Bounds on the magnetization curve of the spin-1/2 Heisenberg antiferromagnet on a modulated body-centred cubic lattice, J = (2/3, 3/4, 1, 3/4)

Spins 1/2 sit on an infinite body-centred cubic lattice with a periodic pattern of couplings. Its 3D cell has four sites (A1 to A3, B), and A2(0,1,−1) is A2 shifted by (0,1,−1) cells. Each cell's 16 bonds form four symmetry classes:
class 1, J₁ = 2/3: A1–A2, A1–A2(0,1,−1), A1–A3(0,1,0), A1–A3(−1,1,−1), A2–A3, A2–A3(−1,1,0) (making a connected net)
class 2, J₂ = 3/4: A1–B, A1–B(−1,1,0), A2–B(−1,0,0), A2–B(0,0,1), A3–B, A3–B(0,−1,1) (making separate nets)
class 3, J₃ = 1: A1–A1(1,0,0), A2–A2(1,0,0), A3–A3(1,0,0) (making chains)
class 4, J₄ = 3/4: B–B(1,0,0) (making chains)
H = Σ J Sᵢ·Sⱼ − h Σ Sᶻᵢ counts each bond once, with ħ = 1. Bound the ground-state energy per site e at every h ≥ 0, and the field h* at which all spins become polarized.

Decimal bounds and ranges are rounded outwards (lower ends down, upper ends up). Gaps and the trial energy's size come from the rounded bounds.

Let c₁, c₂, c₃, c₄ be the mean of ⟨S·S⟩ over each class, and m that of ⟨Sᶻ⟩, which by site letter is m = (3/4)m(A) + (1/4)m(B). Then e = c₁ + (9/8)c₂ + (3/4)c₃ + (3/16)c₄ − hm. A piece with total spin T has Tᶻ ≤ T, so any rising line under its levels, plotted against T, is an operator inequality in Tᶻ. Averaged over the piece's symmetry copies, it holds for these means in any state. S₁, S₂, … are a piece's spins as listed, and a sum of spins shares its letter with its quantum number.

The bond A1–A2 has levels −3/4, 1/4 at T = 0, 1, so c₁ ≥ max[−3/4, 2m(A) − 3/4].
The bond A1–B likewise gives c₂ ≥ max[−3/4, m(A) + m(B) − 3/4].
The bond A1–A1(1,0,0) likewise gives c₃ ≥ max[−3/4, 2m(A) − 3/4].
The bond B–B(1,0,0) likewise gives c₄ ≥ max[−3/4, 2m(B) − 3/4].
(a) On the eight-arm star {A1, A2, B, A1(1,0,0), A1(−1,0,0), A3(0,1,0), A2(0,1,−1), B(−1,1,0), A3(−1,1,−1)}, K = S₂+…+S₉ and T = S₁+K give S₁·K = (1/2)T(T+1) − (1/2)K(K+1) − 3/8. Its lowest level for each T is −1, −3/2, −2, −5/2, 2 at T = 1/2, 3/2, 5/2, 7/2, 9/2, and Tᶻ averages to 7m(A) + 2m(B). So
  4c₁ + 2c₂ + 2c₃ ≥ max[−5/2, (63/2)m(A) + 9m(B) − 73/4].
(b) The eight-arm star {B, A1, A3, A2(1,0,0), A2(0,0,−1), B(1,0,0), B(−1,0,0), A1(1,−1,0), A3(0,1,−1)} has the levels of (a), and Tᶻ averages to 6m(A) + 3m(B). So
  6c₂ + 2c₄ ≥ max[−5/2, 27m(A) + (27/2)m(B) − 73/4].
(c) On the complete bipartite graph of 2 + 3 sites {A1, A2(1,0,0), A2, B, A1(1,0,0)}, K = S₁+S₂, L = S₃+S₄+S₅ and T = K+L give K·L = (1/2)T(T+1) − (1/2)L(L+1) − (1/2)K(K+1). Its lowest level for each T is −5/2, −1, 3/2 at T = 1/2, 3/2, 5/2, and Tᶻ averages to 4m(A) + m(B). So
  2c₁ + 2c₂ + 2c₃ ≥ max[−5/2, 6m(A) + (3/2)m(B) − 13/4, 10m(A) + (5/2)m(B) − 19/4].

Minimizing e under these, with c₁ ≤ 1/4, c₂ ≤ 1/4, c₃ ≤ 1/4, c₄ ≤ 1/4, |m(A)| ≤ 1/2 and |m(B)| ≤ 1/2, gives a broken line:
h | optimal c₁, c₂, c₃, c₄ | optimal m(A), m(B) | e ≥
0 to 1/4 | 0, −1/2, −3/4, 1/4 | 0, 1/4 | −69/64 − (1/16)h
1/4 to 7/8 | −1/20, −2/5, −3/4, −1/20 | 0, 7/20 | −343/320 − (7/80)h
7/8 to 2 | −7/36, −19/54, −55/108, −7/36 | 13/108, 5/18 | −581/576 − (23/144)h
2 to 187/48 | −135/364, −59/182, −67/364, −101/364 | 69/364, 43/182 | −5391/5824 − (293/1456)h
187/48 to 59/10 | −25/148, −21/74, −25/148, −59/148 | 43/148, 13/74 | −1633/2368 − (155/592)h
59/10 to 37/6 | −1/4, 0, −1/4, 1/4 | 1/4, 1/2 | −25/64 − (5/16)h
above 37/6 | 1/4, 1/4, 1/4, 1/4 | 1/2, 1/2 | 49/64 − (1/2)h
As e is concave in h, and its slope is at least −1/2, only the corners need proof, each by a positive combination of the inequalities. For example:
  h = 0: e = (1/4)c₃ + (1/48)(−c₄) + (1/2)(2c₁ + c₂ + c₃) + (5/24)(3c₂ + c₄) ≥ −3/16 − 1/192 − 5/8 − 25/96 = −69/64
  h = 2: e = (1/16)(c₄ − 2m(B)) + (1/4)(2c₁ + c₂ + c₃) + (1/8)(3c₂ + c₄) + (1/8)(4c₁ + 4c₂ + 4c₃ − 12m(A) − 3m(B)) ≥ −3/64 − 5/16 − 5/32 − 13/16 = −85/64
  h = 37/6: e = (1/24)(−m(B)) + (c₁ − 2m(A)) + (9/8)(c₂ − m(A) − m(B)) + (3/4)(c₃ − 2m(A)) + (3/16)(c₄ − 2m(B)) ≥ −1/48 − 3/4 − 27/32 − 9/16 − 9/64 = −445/192

Trial states give upper bounds. In the cone state the spins have azimuth 0° at A1, 180° at A2, 0° at A3, 180° at B, advancing by 180°, 180° and 180° per cell along the axes, and one polar angle θ. So e ≤ −(49/64) sin²θ + (49/64) cos²θ − (1/2)h cos θ, which is least at cos θ = (8/49)h, up to 1.
State 1 has all spins up: c₁ = 1/4, c₂ = 1/4, c₃ = 1/4, c₄ = 1/4 and m = 1/2, so e ≤ 49/64 − (1/2)h.

The pieces are added one at a time below. Gaps are relative to 0.765, the size of the trial energy at h = 0. The last column is what the inequalities allow once e is at most the trial energy, before that is rounded.
h | e ≥ from bonds | with (a) | with (b) | with (c) | e ≤ | gap | m over its saturated value
0 | −2.297 | −1.422 | −1.079 | −1.079 | −0.765 (cone) | 41% | ≤ 0.49
1 | −2.297 | −1.422 | −1.176 | −1.169 | −0.806 (cone) | 47% | ≤ 0.59
2 | −2.297 | −1.568 | −1.395 | −1.329 | −0.928 (cone) | 52% | ≤ 0.67
3 | −2.297 | −1.714 | −1.614 | −1.530 | −1.132 (cone) | 52% | 0.03 to 0.75
4 | −2.297 | −1.891 | −1.833 | −1.737 | −1.418 (cone) | 42% | 0.17 to 0.83
5 | −2.297 | −2.079 | −2.051 | −1.999 | −1.786 (cone) | 28% | 0.30 to 0.92
6 | −2.297 | −2.275 | −2.275 | −2.266 | −2.235 (cone) | 4.1% | 0.49 to 1.00

Above h = 37/6 the lower bound equals the polarized state's energy, so h* ≤ 37/6. The cone is lower than that state up to h = 49/8. So 6.125 ≤ h* ≤ 6.167.